Two unequal rooms joined by two doors

The hard box 0 < x < 14, 0 < y < 7 has a thin hard wall at x = 9, open for 0 < y < 3 and 4 < y < 5. Bound the lowest levels of the continuum −∇².

Bounds, including those on the lowest level's shift, are rounded outwards (lower ones down, upper ones up). Gaps, percentages and the shift come from the printed numbers.

Without the wall, the first levels are 5π²/196 = 0.2518 and 2π²/49 = 0.4028. With the doors shut, the first is 130π²/3969 = 0.3232675. At energy E, the mode sin qy with q = mπ/7 has κ = √(q² − E), and with unit value at the wall and zero at both ends, its slope drops there by D = κ(coth 9κ + coth 5κ).

Weinstein's method lowers the levels by relaxing ψ = 0 on the wall to the single condition ∫gψ dy = 0. Take g = 12 on (3, 3.25), 5 on (3.25, 3.75), 9 on (3.75, 4), 8 on (5, 5.25) and 2 on (5.25, 7), so that G = ∫g sin qy dy = [12 cos(3q) − 7 cos(13q/4) + 4 cos(15q/4) − 9 cos(4q) + 8 cos(5q) − 6 cos(21q/4) − 2 cos(7q)]/q. At E = 0.314:

m | κ | D | G | G²/D ≤
1 | 0.3355287i | −2.7763 | 10.4636 | −39.43
2 | 0.7012 | 1.404 | −3.964 | 11.20
3 | 1.22425 | 2.449 | −3.339 | 4.56
4 | 1.7055 | 3.411 | −2.251 | 1.49
5 | 2.173 | 4.346 | 5.6174 | 7.27
6 | 2.634 | 5.268 | 1.7327 | 0.57
7 | 3.091 | 6.182 | −4.768 | 3.68
8 | 3.5464 | 7.093 | −1.546 | 0.34
9 | 4.000 | 8.000 | 4.365 | 2.39
10 | 4.453 | 8.906 | −1.345 | 0.21

The later terms add at most 4.52, for a total of at most −3.2. A negative total means that the constraint removes the one level below E, so λ₁ ≥ 0.314. From above, let ψ solve −∇²ψ = Eψ in each room. Across the doors it is piecewise linear, with 0 at the ends and 2 at 1.5, 2 at 2.5 and 1 at 4.5. Its transform is F = [4/3 sin(3q/2) + 4 sin(5q/2) − 4 sin(3q) − 2 sin(4q) + 4 sin(9q/2) − 2 sin(5q)]/q². At E = 0.317:

m | κ | D | F | F²D ≤
1 | 0.33997i | −4.188 | 3.107 | −40.42
2 | 0.69906 | 1.3994 | 2.9565 | 12.24
3 | 1.223 | 2.446 | 1.790 | 7.84
4 | 1.7046 | 3.409 | 0.395 | 0.54
5 | 2.172 | 4.344 | −1.1792 | 6.05
6 | 2.6333 | 5.267 | −0.628 | 2.08
7 | 3.0907 | 6.181 | 0.6755 | 2.83
8 | 3.546 | 7.092 | 0.192 | 0.27
9 | 4.000 | 8.000 | −0.284 | 0.65
10 | 4.4525 | 8.905 | −0.006 | 0.01

The later terms add at most 5.05, for a total of at most −2.86. This has the sign of ∫|∇ψ|² − Eψ², so λ₁ ≤ 0.317. With several functions of each kind the sums become matrices, whose negative eigenvalues count the levels. The first row below starts afresh, with a constant g on each piece of wall and a single hat function in each door, and later rows subdivide these, most finely near the wall's tips.

functions g, ψ | λ₁ | λ₂ | λ₃ | λ₄ | λ₁'s gap/shift | time
2, 2 | 0.3135 to 0.3182 | 0.532 to 0.561 | 0.6665 to 0.6727 | 0.900 to 0.914 | 60% | 0.1 s
8, 6 | 0.3149 to 0.3160 | 0.5397 to 0.5463 | 0.6678 to 0.6692 | 0.9083 to 0.9106 | 14% | 0.2 s
15, 14 | 0.31525 to 0.31552 | 0.5417 to 0.5434 | 0.6682 to 0.6686 | 0.9089 to 0.9095 | 3.4% | 0.3 s
32, 32 | 0.315365 to 0.315388 | 0.5424 to 0.5426 | 0.6683 to 0.6684 | 0.9091 to 0.9092 | 0.29% | 0.5 s

The shift of λ₁ from the shut room is 0.007879 to 0.007903, and the table divides by the first. That is 11% of what removing the wall would give, with 57% of it open.